Hydrogen in a hard sphere with a magnetic field

In atomic units and without spin, H = ½(p + A)² − 1/r, with A = 2(−y, x, 0), in the continuum ball r < 2, with ψ = 0 at its wall. Enclose E, the lowest level with L_z = −1 and even parity in z. Levels are counted within that sector.

Bounds are rounded outwards (lower ones and floors down, upper ones up). Gaps come from the printed numbers.

Split off U = 2(x² + y²), which is at least 0 in the ball. The rest, including 2L_z, separates, and local energies bound its first levels:
level | orbital | at least
1 | 2p | −0.424
2 | 4f | 3.342
3 | 3p | 4.269
4 | 6h | 8.245

Try f = r(2 − r)Y(1, −1), where Y(ℓ, m) are normalized spherical harmonics with Condon–Shortley signs.
  (x² + y²)Y(1, −1) = r²[(4/5)Y(1, −1) − (2√14/35)Y(3, −1)], and ⟨r²⟩ = 5/3.
With ⟨½p²⟩ = 21/8 and ⟨1/r⟩ = 7/8, E ≤ 2.625 − 0.875 − 2 + 8/3 ≤ 2.417, and the variance is 7.052. Temple's bound E ≥ ⟨H⟩ − variance/(ρ − ⟨H⟩) needs a floor ρ under level 2 but above ⟨H⟩, and 3.342 is one.

To raise it, replace U by sU, so that every level rises with s. A floor ρ for one level then stays valid at larger s. There, each negative root of (H − ρ)v = μ(H − ρ)²v in a basis gives a floor ρ + 1/μ for one of the levels below (Lehmann). With 56 polynomials, and each s chosen beforehand from their Ritz values:
s | floor used | new floors, from level 1 | seconds, given the matrices
1 | 8.245 for level 4 | 1.479, 5.017, 6.698 | 0.005
With ρ = 5.017 as the floor for level 2, the single function f gives E ≥ 2.4167 − 7.052/2.600 ≥ −0.3. Four orthogonal functions, each normalized, do better:
function | row of H | row of H² | coefficient
r(2 − r)Y(1, −1) | 2.417, 2.208, −0.788, 0 | 12.892, 30.849, −8.738, −5.029 | 30
r(2 − r)(r − 5/4)Y(1, −1) | 2.208, 7.581, −0.610, −0.586 | 30.849, 108.088, −13.867, −20.397 | −7
r³(2 − r)Y(3, −1) | −0.788, −0.610, 6.649, 3.724 | −8.738, −13.867, 75.972, 150.158 | 7
r³(2 − r)(r − 3/2)Y(3, −1) | 0, −0.586, 3.724, 16.113 | −5.029, −20.397, 150.158, 541.571 | −2
That mixture has ⟨H⟩ ≈ 1617.802/1002 ≈ 1.615, ⟨H²⟩ ≈ 3348.39/1002 ≈ 3.342 and variance 0.734, so 1.39 ≤ E ≤ 1.62.

Lehmann's lower bound is Temple's for the best mixture. Here it and Ritz's upper bound use polynomials in r, x, y and z that vanish at the wall, and Δ ≈ 3.54 is the distance to level 2.
degree | functions | Lehmann from 3.342 | Lehmann from 5.017 | Ritz | gap/Δ | seconds, given the matrices
2 | 1 | −5.3 | −0.3 | 2.5 | 0.79 | 0.005
3 | 2 | 1.00 | 1.33 | 1.61 | 0.079 | 0.005
4 | 4 | 1.29 | 1.419 | 1.517 | 0.028 | 0.006
5 | 6 | 1.439 | 1.464 | 1.484 | 0.0056 | 0.006
6 | 9 | 1.4738 | 1.4792 | 1.4804 | 3.4e-4 | 0.005
8 | 16 | 1.47950 | 1.479596 | 1.479614 | 5.1e-6 | 0.005
10 | 25 | 1.47960564 | 1.47960611 | 1.47960656 | 1.3e-7 | 0.005

The best function has ⟨x² + y²⟩ ≈ 0.808 (f has 1.33), and its largest weights are 0.9785 on Y(1, −1), 0.0212 on Y(3, −1), 2.3e-4 on Y(5, −1) and 1.2e-6 on Y(7, −1) (uncertified).

Scaling the applied field:
factor | steps in s | level 2's floor before | after | lower | upper
0.1 | 0 | 5.142 | 5.142 | 1.39846 | 1.39847
0.3 | 0 | 4.742 | 4.742 | 1.17519 | 1.17520
0.7 | 1 | 3.942 | 4.803 | 1.18775 | 1.18776
1 | 1 | 3.342 | 5.017 | 1.47960 | 1.47961
1.3 | 2 | 2.742 | 5.312 | 1.89882 | 1.89883